Inner projections for two anyons with statistics parameter 1/2 in a trap, with softened dipolar repulsion

Two anyons in a plane gain the phase exp(iπα), α = 1/2, on exchange, and their wavefunction vanishes at contact. They have H = ½(p₁² + p₂² + r₁² + r₂²) + V in oscillator units, with V = 20/(8 + r³) at distance r. E is the lowest level with relative angular momentum −2 + α and an unexcited centre of mass.

Bounds are rounded outwards (lower ones down, upper ones up). Gaps come from the printed numbers.

Write the state as f(r) times the free r^(3/2) exp(−r²/4). On f, H = 7/2 + K + V, and means ⟨…⟩ have the weight r⁴ exp(−r²/2). Here Krᵏ = k rᵏ − k(k + 3) rᵏ⁻², so Kr² = −10 + 2r² and Kr³ = −18r + 3r³. Its levels are 0, 2, 4, … ⟨Krᵏ⟩ = 0 and ⟨r⟩ = μ = (8/3)√(2/π) ≈ 2.127692 give ⟨r²⟩ = 5, ⟨r³⟩ = 6μ, ⟨r⁴⟩ = 35, ⟨r⁵⟩ = 48μ, ⟨r⁶⟩ = 315, ⟨r⁷⟩ = 480μ, ⟨r⁸⟩ = 3465 and ⟨r⁹⟩ = 5760μ.

Schwarz's inequality gives V ≥ |g⟩⟨g|/⟨g²/V⟩ for any g. Choosing g = (K − ε)f makes this weaker repulsion solvable: it lifts as many of K's levels above ε as the quadratic form G = ⟨fg⟩ + ⟨g²/V⟩ has negative directions. Try f = 1, with Kf = 0 and 1/V = (8 + r³)/20:
⟨(8 + r³)f²⟩ = ⟨8 + r³⟩ = 8 + 6μ.
So G ≈ 1.0383ε² − ε, negative from 0 to 0.963. Hence E − 7/2 ≥ 0.963.

At ε = 1.093, one level must be lifted:
f = 1 + 0.21r² − 0.015r³
g = −3.193 + 0.27r + 0.19047r² − 0.028605r³
⟨fg⟩ ≈ ⟨−3.193 + 0.27r − 0.48006r² + 0.07599r³ + 0.0359487r⁴ − 0.0088641r⁵ + 0.000429075r⁶⟩ ≈ −3.56064
⟨g²/V⟩ ≈ ⟨4.0780996 − 0.689688r − 0.45737657r² + 0.62397258r³ − 0.077878152r⁴ − 0.061530786r⁵ + 0.014603565r⁶ + 0.001041606r⁷ − 0.00054483944r⁸ + 0.000040912301r⁹⟩ ≈ 3.55712.
G ≈ −0.00352 < 0, so E − 7/2 ≥ 1.093. Bazley's projection on 1, 2, 4, 8 and 16 of K's eigenfunctions gives 0.963, 1.0873, 1.09417, 1.094300 and 1.094336674.

Building f from the first n of 1, r², r³, …, with Rayleigh–Ritz in the same, encloses E − 7/2. Gaps are relative to V's shift of this level, about 1.09.
n | lower | upper | gap | time
2 | 1.0873 | 1.0955 | 0.75% | 9 ms
3 | 1.09396 | 1.09441 | 0.041% | 10 ms
4 | 1.09402 | 1.09437 | 0.032% | 10 ms
6 | 1.0943316 | 1.0943371 | 0.00050% | 20 ms
8 | 1.0943347 | 1.0943369 | 0.00020% | 30 ms
12 | 1.094336751 | 1.094336771 | 1.8×10⁻⁶% | 80 ms
So 4.594336751 ≤ E ≤ 4.594336771.